The best shape of cluster for the two-orbital Kanamori model on the triangular lattice at n = 2

Spin-½ electrons move on an infinite two-dimensional lattice. Each site i also has a second orbital, labelled i′. The bond vectors, in the lattice basis, are (1,0), (0,1), (1,1). Each site has six bonds.

  H = Σ_bonds [−t T_ij − t′ T_i′j′] + Σ_sites [U d_i + U₂ d_i′ + U′ n_i n_i′ − J_H(2 S_i·S_i′ + (1/2) n_i n_i′ − P_ii′)],

with T_ij = Σ_σ (c†_iσ c_jσ + h.c.), n_i = n_i↑ + n_i↓, d_i = n_i↑ n_i↓, S_i the spin at i and P_ij = c†_i↑ c†_i↓ c_j↓ c_j↑ + h.c. Here t = 1, t′ = 0.2, U = 8, U₂ = 8, U′ = 4 and J_H = 2. There are n = 2 electrons per site, and e is the ground-state energy per site.

Which of these clusters of four sites gives the highest lower bound on e? Sites are named by position, so 10 is the site at (1,0).
  (a) 00 01 10 12
  (b) 01 10 11 22
  (c) 00 01 02 11
  (d) 00 01 10 11

Bounds are rounded outwards (lower ones down, upper ones up). Gaps come from the printed numbers.

Averaging a ground state over the lattice's symmetries keeps its energy and gives equivalent terms equal means. So if a cluster operator h has the same total coefficient, for each type of term, as one cell of H − μ Σ (n_i + n_i′), then e − 2μ = ⟨h⟩, which is at least the lowest level λ of h over all sectors of particle number and Sᶻ. Each bound has its own best μ, and a cluster's means refer to a mixture of the lowest states of h with the right density. A cell has three bonds, so with the sites numbered as listed, equal weights are:
cluster | bonds | shape | weight of a bond | of a site
(a) | 12 13 24 | path | 1 | 1/4
(b) | 13 23 34 | star | 1 | 1/4
(c) | 12 14 23 24 | triangle, one dangling site | 3/4 | 1/4
(d) | 12 13 14 24 34 | two triangles | 3/5 | 1/4

Upper bounds come from trial states. Uncorrelated sites, filled at random so as to minimize just the on-site terms, have energy 2. A Hartree–Fock state in a tripled cell (local spins up to 0.50 per orbital, hardly any net spin) gives e ≤ 1.5617. Separate strips holding 11/15 of the bonds, in matrix-product states of bond dimension 50, give e ≤ 1.6452. A gap is the distance from a lower bound to 1.5617, relative to the energy 2 − 1.5617 = 0.4383 gained over the uncorrelated sites.

Each bound is at its best μ. N lists the particle numbers in one optimal mixture, with uncertified probabilities.
cluster | equal weights | optimized weights | gap | N | seconds
(a) | −0.4761 | −0.1410 | 388% | 8 | 8
(b) | −0.1514 | 0.4121 | 262% | 8 | 16
(c) | 0.3324 | 0.6966 | 197% | 7 (0.040), 8 (0.923), 9 (0.035), others (0.002) | 10
(d) | 0.7806 | 0.9657 | 136% | 8 | 4

Cluster (d) is best either way. Here a cluster with more bonds always gives the better optimized bound. Reweighting helps (b) most, by 0.5635.

The weights of (a), at μ = 7.19, round to
  h = −1.5 T_12 − 1.5(T_13 + T_24)/2 − 0.28 T_1′2′ − 0.32(T_1′3′ + T_2′4′)/2 + 1.87(P_11′ + P_22′)/2 + 0.13(P_33′ + P_44′)/2 − 3.59(S_1·S_1′ + S_2·S_2′)/2 − 0.41(S_3·S_3′ + S_4·S_4′)/2 + 7.59(d_1 + d_2)/2 + 0.41(d_3 + d_4)/2 + 7.9(d_1′ + d_2′)/2 + 0.1(d_3′ + d_4′)/2 + 2.75(n_1 n_1′ + n_2 n_2′)/2 + 0.25(n_3 n_3′ + n_4 n_4′)/2 − 6.65(n_1 + n_2)/2 − 0.54(n_3 + n_4)/2 − 6.8(n_1′ + n_2′)/2 − 0.39(n_3′ + n_4′)/2.
With 0, 1, 2, … electrons the lowest levels are about 0.00, −4.95, −8.66, −11.24, −13.37, −13.87, −14.32, −14.42, −14.521, −14.509, −14.501, −14.14, −13.72, −11.69, −9.21, −5.60, −0.76. The proved minimum gives e ≥ −14.5210 + 7.19 × 2 = −0.1410.

The weights of (c), at μ = 8.29, round to
  h = −1.93(T_12 + T_24)/2 − 0.65 T_14 − 0.42 T_23 − 0.39(T_1′2′ + T_2′4′)/2 − 0.05 T_1′4′ − 0.16 T_2′3′ + 0.85(P_11′ + P_44′)/2 + 1.13 P_22′ + 0.02 P_33′ − 1.19(S_1·S_1′ + S_4·S_4′)/2 − 2.63 S_2·S_2′ − 0.18 S_3·S_3′ + 3.54(d_1 + d_4)/2 + 4.61 d_2 − 0.15 d_3 + 1.55(d_1′ + d_4′)/2 + 6.26 d_2′ + 0.19 d_3′ + 1.21(n_1 n_1′ + n_4 n_4′)/2 + 1.79 n_2 n_2′ − 3.95(n_1 + n_4)/2 − 4.46 n_2 + 0.12 n_3 − 2.63(n_1′ + n_4′)/2 − 5.47 n_2′ − 0.19 n_3′.
The levels are about 0.00, −5.49, −9.91, −13.01, −14.15, −15.05, −15.69, −15.884, −15.887, −15.885, −15.881, −15.80, −15.46, −14.50, −12.85, −9.56, −5.16. The proved minimum gives e ≥ −15.8873 + 8.29 × 2 = 0.6927. A separate certificate, not shown, has less rounded coefficients, and its own minimum over all particle numbers gives 0.6966.

For (d), at μ = 7.23, h is the sum over rows of the coefficient times the average of the operators.
operators | equal share | mean at equal shares (uncertified) | optimized coefficient, rounded
T_ij, total −3:
  T_12, T_13, T_24, T_34 | 4/5 | 0.78 | −2.11
  T_14 | 1/5 | 0.09 | −0.89
T_i′j′, total −0.6:
  T_1′2′, T_1′3′, T_2′4′, T_3′4′ | 4/5 | 0.26 | −0.41
  T_1′4′ | 1/5 | 0.0008 | −0.19
d_i, total 8:
  d_1, d_4 | 1/2 | 0.10 | 7.24
  d_2, d_3 | 1/2 | 0.05 | 0.76
d_i′, total 8:
  d_1′, d_4′ | 1/2 | 0.01 | 8.06
  d_2′, d_3′ | 1/2 | 0.01 | −0.06
n_i n_i′, total 3:
  n_1 n_1′, n_4 n_4′ | 1/2 | 1.04 | 2.9
  n_2 n_2′, n_3 n_3′ | 1/2 | 0.96 | 0.1
S_i·S_i′, total −4:
  S_1·S_1′, S_4·S_4′ | 1/2 | 0.20 | −3.55
  S_2·S_2′, S_3·S_3′ | 1/2 | 0.20 | −0.45
P_ii′, total 2:
  P_11′, P_44′ | 1/2 | −0.0008 | 1.85
  P_22′, P_33′ | 1/2 | −0.0008 | 0.15
n_i, total −7.23:
  n_1, n_4 | 1/2 | 1.04 | −6.77
  n_2, n_3 | 1/2 | 0.96 | −0.46
n_i′, total −7.23:
  n_1′, n_4′ | 1/2 | 1.00 | −7.16
  n_2′, n_3′ | 1/2 | 1.00 | −0.07
The levels are about 0.00, −4.53, −8.11, −10.83, −13.20, −13.41, −13.477, −13.479, −13.495, −13.490, −13.447, −13.22, −12.64, −10.66, −8.11, −4.95, −0.92. The proved minimum gives e ≥ −13.4952 + 7.23 × 2 = 0.9648. A separate certificate with less rounded coefficients gives 0.9657. Equal weights let ⟨T_12⟩ exceed ⟨T_14⟩ by 0.69, and the optimum brings both to about 0.61.

The gap 0.5960 of (d) splits among the terms of H by the difference of their uncertified means:
term | coefficient per site | mean in the bound | in the best trial state | part of the gap
T_ij | −3 | 0.611 | 0.263 | 1.044
T_i′j′ | −0.6 | 0.160 | 0.061 | 0.059
d_i | 8 | 0.081 | 0.037 | −0.352
d_i′ | 8 | 0.006 | 0.002 | −0.032
n_i n_i′ | 3 | 0.999 | 1.000 | 0.003
S_i·S_i′ | −4 | 0.198 | 0.230 | −0.128
P_ii′ | 2 | −0.001 | 0.000 | 0.002

Two shapes can share H, each adding its own λ. Pairing (d) with (c) gains nothing at this precision. No other pair was tried.

Result: 0.9657 ≤ e ≤ 1.5617, a gap of 136%. The lower bound comes from the separate certificate for cluster (d).

With U, U₂, U′ and J_H set to zero, the optimized bounds become (a) −5.0912, (b) −4.1570, (c) −3.7889 and (d) −3.3659, so the lead is unchanged.